Temple's inequality by Wick ordering in two dimensions

(a) A particle in two dimensions has H = −∇² + V with V = x⁴/5 + x²y²/2 + y⁴/5 + x² + xy/2 (ħ²/2m = 1). E₀ is its lowest energy. Enclose E₀ from the mean and variance of H in a Gaussian.
(b) As in (a), with V = x⁴/5 + x²y²/2 + y⁴/5 + x² + xy/2 + y².
(c) As in (a), with V = x⁴/5 + x²y²/2 + y⁴/5 + x² + xy/2 + 4y².

Bounds are rounded outwards (lower ones down, upper ones up), and energy variances are rounded up. Gaps and percentages come from the rounded numbers as printed.

(a) The ground state is unchanged by every reversal of coordinates that keeps V; let E₁ be the next such level. With V₀ = x² + y²,
  V − V₀ = x⁴/5 + (1/5)(y² − 5/2)² + (1/2)(xy + 1/2)² − 11/8
V₀'s first such excited state is the one that grows as x² times its Gaussian, at 1 + 1 + 2 + 2 = 6, so E₁ ≥ 6 − 11/8 = 37/8 = ρ. If E₁ ≥ ρ, then (H − E₀)(H − ρ) ≥ 0, so a state of mean energy η < ρ and variance σ² gives Temple's bounds η − σ²/(ρ − η) ≤ E₀ ≤ η.

If a Gaussian φ² gives x the variance α, the Wick powers :x²: = x² − α, :x³: = x³ − 3αx and :x⁴: = x⁴ − 6αx² + 3α² are orthogonal, with ⟨(:xⁿ:)²⟩ = n!αⁿ. Mixed powers are their products. In them, the constant term of Hφ/φ is η and the rest gives σ².

Take φ = e^(−x²/2 − y²/2), with variances (1/2, 1/2). Then
  Hφ/φ = x⁴/5 + x²y²/2 + y⁴/5 + xy/2 − y² + 2
    = (1/5):x⁴: + (1/2):x²y²: + (1/5):y⁴: + (17/20):x²: + (1/2):xy: − (3/20):y²: + 77/40
  σ² = (1/5)²(3/2) + (1/2)²(1/4) + (1/5)²(3/2) + (17/20)²(1/2) + (1/2)²(1/4) + (3/20)²(1/2) ≤ 0.618
with 58% of that from :x²:. So η = 77/40 and E₀ ≥ 77/40 − 0.618/(37/8 − 77/40) = 3053/1800 > 1.696.

Take φ = e^(−2x²/3 − y²/2), with variances (3/8, 1/2). Then
  Hφ/φ = x⁴/5 + x²y²/2 + y⁴/5 − 7x²/9 + xy/2 − y² + 7/3
    = (1/5):x⁴: + (1/2):x²y²: + (1/5):y⁴: − (7/90):x²: + (1/2):xy: − (17/80):y²: + 359/192
  σ² = (1/5)²(243/512) + (1/2)²(9/64) + (1/5)²(3/2) + (7/90)²(9/32) + (1/2)²(3/16) + (17/80)²(1/2) ≤ 0.186
with 32% of that from :y⁴:. So η = 359/192 and E₀ ≥ 359/192 − 0.186/(37/8 − 359/192) > 1.802.

So 1.802 ≤ E₀ ≤ 1.870, a gap of 3.7% of the zero-point energy (1.84). Numerically (uncertified) E₀ ≈ 1.8403. On the same scale the lower bounds 1.696 and 1.802 miss it by 7.8% and 2.1%, and the upper bounds 1.925 and 1.870 by 4.6% and 1.6%.

(b) With V₀ = 9x²/4 + 9y²/4,
  V − V₀ = (1/5)(x² + 5y²/8 − 25/8)² + (39/320)(y² − 25/13)² + (1/4)(xy + 1)² − 69/26
V₀'s first such excited state is the one that grows as x² times its Gaussian, at 3/2 + 3/2 + 3 + 3 = 9, so E₁ ≥ 9 − 69/26 > 63/10 = ρ.

Take φ = e^(−3x²/4 − 3y²/4), with variances (1/3, 1/3). Then
  Hφ/φ = x⁴/5 + x²y²/2 + y⁴/5 − 5x²/4 + xy/2 − 5y²/4 + 3
    = (1/5):x⁴: + (1/2):x²y²: + (1/5):y⁴: − (41/60):x²: + (1/2):xy: − (41/60):y²: + 106/45
  σ² = (1/5)²(8/27) + (1/2)²(4/81) + (1/5)²(8/27) + (41/60)²(2/9) + (1/2)²(1/9) + (41/60)²(2/9) ≤ 0.272
with 38% of that from :x²:. So η = 106/45 and E₀ ≥ 106/45 − 0.272/(63/10 − 106/45) > 2.2865.

Take φ = e^(−2x²/3 − 2y²/3), with variances (3/8, 3/8). Then
  Hφ/φ = x⁴/5 + x²y²/2 + y⁴/5 − 7x²/9 + xy/2 − 7y²/9 + 8/3
    = (1/5):x⁴: + (1/2):x²y²: + (1/5):y⁴: − (101/720):x²: + (1/2):xy: − (101/720):y²: + 4459/1920
  σ² = (1/5)²(243/512) + (1/2)²(81/1024) + (1/5)²(243/512) + (101/720)²(9/32) + (1/2)²(9/64) + (101/720)²(9/32) ≤ 0.104
with 34% of that from :xy:. So η = 4459/1920 and E₀ ≥ 4459/1920 − 0.104/(63/10 − 4459/1920) > 2.2962.

So 2.2962 ≤ E₀ ≤ 2.3224, a gap of 1.1% of the zero-point energy. Numerically (uncertified) E₀ ≈ 2.30832. On the same scale the lower bounds 2.2865 and 2.2962 miss it by 0.95% and 0.53%, and the upper bounds 2.3556 and 2.3224 by 2.0% and 0.61%.

(c) With V₀ = 9x²/4 + 4y²,
  V − V₀ = (1/5)(x² − 25/8)² + y⁴/5 + (1/2)(xy + 1/2)² − 133/64
V₀'s first such excited state is the one that grows as x² times its Gaussian, at 3/2 + 2 + 3 + 3 = 19/2, so E₁ ≥ 19/2 − 133/64 > 37/5 = ρ.

Take φ = e^(−3x²/4 − y²), with variances (1/3, 1/4). Then
  Hφ/φ = x⁴/5 + x²y²/2 + y⁴/5 − 5x²/4 + xy/2 + 7/2
    = (1/5):x⁴: + (1/2):x²y²: + (1/5):y⁴: − (29/40):x²: + (1/2):xy: + (7/15):y²: + 155/48
  σ² = (1/5)²(8/27) + (1/2)²(1/36) + (1/5)²(3/32) + (29/40)²(2/9) + (1/2)²(1/12) + (7/15)²(1/8) ≤ 0.188
with 62% of that from :x²:. So η = 155/48 and E₀ ≥ 155/48 − 0.188/(37/5 − 155/48) > 3.1840.

Take φ = e^(−5x²/8 − 25y²/24), with variances (2/5, 6/25). Then
  Hφ/φ = x⁴/5 + x²y²/2 + y⁴/5 − 9x²/16 + xy/2 − 49y²/144 + 10/3
    = (1/5):x⁴: + (1/2):x²y²: + (1/5):y⁴: + (3/80):x²: + (1/2):xy: + (2659/18000):y²: + 30049/9375
  σ² = (1/5)²(384/625) + (1/2)²(576/15625) + (1/5)²(31104/390625) + (3/80)²(8/25) + (1/2)²(12/125) + (2659/18000)²(72/625) ≤ 0.064
with 38% of that from :x⁴:. So η = 30049/9375 and E₀ ≥ 30049/9375 − 0.064/(37/5 − 30049/9375) > 3.1899.

So 3.1899 ≤ E₀ ≤ 3.2053, a gap of 0.48% of the zero-point energy. Numerically (uncertified) E₀ ≈ 3.19880. On the same scale the lower bounds 3.1840 and 3.1899 miss it by 0.46% and 0.28%, and the upper bounds 3.2292 and 3.2053 by 0.95% and 0.20%.